Finite-size gap criteria for an AKLT chain with biaxial anisotropy

On an infinite chain with the Cartesian spin-1 states |x⟩, |y⟩, |z⟩, Ω has amplitudes ⋯A(s₁)A(s₂)⋯, where
A(x) = [[0,1], [1,0]]
A(y) = [[0,3], [−3,0]]
A(z) = [[5,0], [0,−5]]
In H = Σhᵢ, each h projects 2 adjacent sites on the kernel of their density matrix in Ω. Bound the bulk gap Δ.

All bounds are rounded outwards (lower ones down, upper ones up). The percentage width comes from the printed bounds, as does the factor after “at least”, which is rounded down.

The entries of A(s₁)A(s₂) give the 2-site states that occur in Ω:
(1,1): |xx⟩ − 3|xy⟩ + 3|yx⟩ − 9|yy⟩ + 25|zz⟩
(1,2): −5|xz⟩ − 15|yz⟩ + 5|zx⟩ + 15|zy⟩
(2,1): 5|xz⟩ − 15|yz⟩ − 5|zx⟩ + 15|zy⟩
(2,2): |xx⟩ + 3|xy⟩ − 3|yx⟩ − 9|yy⟩ + 25|zz⟩
They span 4 of 9 dimensions. Products of length 2 span all 2×2 matrices and 3 sites have exactly 4 zero-energy states. So on any longer stretch those differ only by their end indices, and Ω is the infinite chain's only one. The range of h is the orthogonal complement, spanned by these orthogonal vectors (squared norms in brackets):
φ₁ = 2|xx⟩ + 3|yy⟩ + |zz⟩ (14); φ₂ = 12|xx⟩ − 7|yy⟩ − 3|zz⟩ (202)
φ₃ = |xy⟩ + |yx⟩ (2)
φ₄ = |xz⟩ + |zx⟩ (2)
φ₅ = |yz⟩ + |zy⟩ (2)

H² is H plus anticommutators, and only those of overlapping terms can be negative. Projectors obey {h₁,h₂} ≥ −c(h₁ + h₂), where c² is the largest eigenvalue x < 1 of h₁h₂. Its distinct blocks with such an x above 0, with the inner products of the unnormalized vectors:
φ₁|x⟩, φ₂|x⟩, φ₃|y⟩, φ₄|z⟩ against |x⟩φ₁, |x⟩φ₂, |y⟩φ₃, |z⟩φ₄: [[4,24,3,1], [24,144,−7,−3], [3,−7,1,0], [1,−3,0,1]]; (1999396x − 497025)(4x − 1)(x − 1)² = 0; x = 1/4
φ₁|y⟩, φ₂|y⟩, φ₃|x⟩, φ₅|z⟩ against |y⟩φ₁, |y⟩φ₂, |x⟩φ₃, |z⟩φ₅: [[9,−21,2,1], [−21,49,12,−3], [2,12,1,0], [1,−3,0,1]]; (1999396x − 297025)(4x − 1)(x − 1)² = 0; x = 1/4
φ₁|z⟩, φ₂|z⟩, φ₄|x⟩, φ₅|y⟩ against |z⟩φ₁, |z⟩φ₂, |x⟩φ₄, |y⟩φ₅: [[1,−3,2,3], [−3,9,12,−7], [2,12,1,0], [3,−7,0,1]]; (1999396x − 294849)(4x − 1)(x − 1)² = 0; x = 1/4
φ₃|z⟩, φ₄|y⟩, φ₅|x⟩ against |z⟩φ₃, |y⟩φ₄, |x⟩φ₅: [[0,1,1], [1,0,1], [1,1,0]]; (4x − 1)²(x − 1) = 0; x = 1/4
So c ≤ 1/2: H² ≥ (1 − 2c)H just fails.

Finite-size criteria. Let εₘ be the least nonzero level of m consecutive terms. Here ε₂ ≥ 1/2, so for weights wⱼ the translates of (Σwⱼhⱼ)² sum to at least ε₂(Σwⱼ)²H/2, by Cauchy–Schwarz. That sum counts the products of terms n apart with weight qₙ = Σwⱼwⱼ₊ₙ. Compared with q₁H², it lacks only products of commuting terms, which are ≥ 0, and h² = h bounds its excess.
Knabe's flat weights: w = (1, 1), q = (2, 1), so H² + H ≥ (2²/2)·1/2H, which is empty unless ε₂ > 1/2.

The transfer map E(X) = ΣA(s)XA(s)ᵀ is [[25,10], [10,25]] on X₁₁,X₂₂ and [[−25,−8], [−8,−25]] on X₁₂,X₂₁. From (x + 33)(x + 17)(x − 15)(x − 35) = 0 its top eigenvalue is λ = 35, with left eigenvector L = diag(1, 1) and right R = diag(1, 1). The next in modulus is −33, so the correlation length is 17.0.

Upper bound. Superpose, with phases zˣ = e^(ikx), the states in which site x has B in place of A, where B(x) = 0, B(y) = 4e₁₁ − e₂₂, B(z) = 4e₁₂ − 4e₂₁ in matrix units eᵢⱼ. A term of H feels only the copies with B under it, and each φ contributes:
φ | N = ⟨φ|BA + zAB⟩ | tr(N†LNR)/‖φ‖²
φ₁ | (16+11z)e₁₂ + (−11−16z)e₂₁ | 377/7 + (352/7) cos k
φ₂ | (−24−39z)e₁₂ + (39+24z)e₂₁ | 2097/101 + (1872/101) cos k
φ₃ | (4−z)e₁₂ + (−1+4z)e₂₁ | 17 − 8 cos k
φ₄ | (4−4z)e₁₁ + (−4+4z)e₂₂ | 32 − 32 cos k
φ₅ | (8+8z)e₁₁ + (−7−7z)e₂₂ | 113 + 113 cos k
The sum 236.6 + 141.8 cos k, over λ²tr(LR) = 2450, is the energy per site: 0.03869 at k = π. Copies 0,1,2,3 sites apart overlap by 7/10, −736/1225, 0.574, −0.545, and the Fourier sum of all overlaps is the squared norm per site, 1557/70. So Δ ≤ 0.00174. The single mode Σₓe^(ikx)(Oₓ − ⟨O⟩)Ω with O = |z⟩⟨y| and k = π gives 0.0150. Optimizing B on 1, 2, 3, 4, 5 sites (8, 24, 72, 216, 648 parameters, 1 s) gives Δ ≤ 0.00173, 0.00173, 0.00173, 0.00173, 0.00173 at k = π.

The lower bounds from each length follow, but no length makes a finite-size criterion positive. A semidefinite program also finds a γ for which H² − γH splits into positive m-term pieces and positive distant products, so Δ ≥ γ.
m | largest matrix | εₘ ≥ | unknowns in the program | γ | seconds
2 | 7 | 1/2 | 6 | none | <0.01
3 | 21 | 0.2936 | 78 | 0.00102 | 0.03
4 | 61 | 0.1921 | 780 | 0.00141 | 0.3
5 | 183 | 0.1353 | 7260 | 0.00158 | 54
6 | 547 | 0.1005 | – | not run | 0.6

So 0.00158 ≤ Δ ≤ 0.00173, a width of 8.7% of the upper bound. The level ε₆ exceeds Δ by a factor of at least 58.

Multiplying A(x) by t and rebuilding h gives these brackets, from γ on 4 terms and B on 4 sites:
t | correlation length | Δ
1/3 | 153 | 0.0000174 to 0.0000214
1/2 | 68.0 | 0.0000885 to 0.000109
1 | 17.0 | 0.00141 to 0.00173
2 | 4.23 | 0.0227 to 0.0272
3 | 1.84 | 0.110 to 0.127